Frustrating spins 3/2 on a 6-site fragment of the face-centred cubic lattice

All 6 sites have spin s = 3/2. H = Σ J Sᵢ·Sⱼ over 8 bonds:
J = 4 on 2–5, 2–6, 3–5, 3–6
J = 1 on 1–2, 3–4
J = x on 2–3, 5–6
As x rises from 0, bound the first point x* at which the ground state's total spin changes.

Bounds are rounded outwards (lower ones down, upper ones up), and the intercepts and slopes of the states' lines are rounded up. Percentages come from the printed bounds.

Write H = A + xB. For x ≤ 0, Lieb–Mattis applies to the sublattices {1,4,5,6} and {2,3}, of spins 4×3/2 = 6 and 2×3/2 = 3, so S = 3. Let E be the lowest energy with S = 3, and F that of the other 9 sectors. Certified diagonalization (<0.1 s) gives, at x = 0:
S | multiplets | energy ≥ | slope ⟨B⟩ ≤
0 | 34 | −48.222 | 4.461
1 | 90 | −48.702 | 4.461
2 | 120 | −49.460 | 4.467
3 | 120 | −50.351 | 4.481
4 | 96 | −44.333 | 4.494
5 | 64 | −35.075 | 4.498
6 | 35 | −22.075 | 4.500
The 3 sectors left out have energy ≥ −5.176.

Split B into solvable pieces:
  S₂·S₃ ≥ −(3/2)×(3/2 + 1) = −3.75
  S₅·S₆ ≥ −(3/2)×(3/2 + 1) = −3.75
So B ≥ −3.75 − 3.75 = −7.5. By Weyl, F ≥ −49.46 − 7.5x while E's state at x = 0 gives E ≤ −50.35 + 4.481x, so x* ≥ 0.89/11.981 ≥ 0.0742.

E and F are concave, so they lie above their chords and below their states' lines ⟨A⟩ + x⟨B⟩. The spin holds while one of E's lines is under F's chords, and has changed once one of F's lines is under E's chords. A coarse scan first finds the spin changed at x = 5, so start there.
x = 5: E ≥ −38.11 with line −1.097 − 7.402x, and F ≥ −40.467 (S = 0) with line −4.749 − 7.143x.
  −50.35 + 4.481x minus F's chord is −0.89 at 0 and 12.522 at 5, so x* ≥ 5×0.89/13.412 ≥ 0.33.
  −4.749 − 7.143x minus E's chord is 45.602 at 0 and −2.354 at 5, so x* ≤ 5×45.602/47.956 ≤ 4.76.
x = 3: E ≥ −36.975 with line −50.209 + 4.412x, and F ≥ −36.173 (S = 2) with line −49.22 + 4.35x.
  [0, 3] is safe: at worst, where two of E's lines meet at 0.141/0.069, −41.193 < −40.410.
  −50.209 + 4.412x minus F's chord is −0.8 at 3 and 12.318 at 5, so x* ≥ 3 + 2×0.8/13.118 ≥ 3.12.
  −4.749 − 7.143x minus E's chord is 10.797 at 3 and −2.354 at 5, so x* ≤ 3 + 2×10.797/13.151 ≤ 4.65.
x = 4: E ≥ −32.616 with line −49.731 + 4.279x, and F ≥ −33.363 (S = 0) with line −5.118 − 7.06x.
  −50.209 + 4.412x minus F's chord is −0.8 at 3 and 0.802 at 4, so x* ≥ 3 + 1×0.8/1.602 ≥ 3.49.
  −5.118 − 7.06x minus E's chord is 10.677 at 3 and −0.742 at 4, so x* ≤ 3 + 1×10.677/11.419 ≤ 3.94.
x = 3.7: E ≥ −33.909 with line −49.962 + 4.339x, and F ≥ −33.165 (S = 2) with line −48.81 + 4.229x.
  [3, 3.7] is safe: at worst, at 3.7, −33.907 < −33.165.
  −49.962 + 4.339x minus F's chord is −0.7427 at 3.7 and 0.757 at 4, so x* ≥ 3.7 + 0.3×0.7427/1.4997 ≥ 3.848.
  −5.118 − 7.06x minus E's chord is 2.669 at 3.7 and −0.742 at 4, so x* ≤ 3.7 + 0.3×2.669/3.411 ≤ 3.935.
x = 3.9: E ≥ −33.0444 with line −49.822 + 4.302x, and F ≥ −32.6568 (S = 0) with line −5.1573 − 7.0511x.
  [3.7, 3.9] is safe: at worst, at 3.9, −33.044 < −32.657.
  −49.822 + 4.302x minus F's chord is −0.3874 at 3.9 and 0.749 at 4, so x* ≥ 3.9 + 0.1×0.3874/1.1364 ≥ 3.9340.
  −5.1573 − 7.0511x minus E's chord is 0.38781 at 3.9 and −0.7457 at 4, so x* ≤ 3.9 + 0.1×0.38781/1.13351 ≤ 3.9343.

So 3.9340 ≤ x* ≤ 3.9343. The width is 0.0076% of the lower end, and Weyl's bound reached 1.9% of that end. Classical spins start to cant near 4.00. Further diagonalization finds a ground state with S = 0 at x = 3.95, 5 and 10.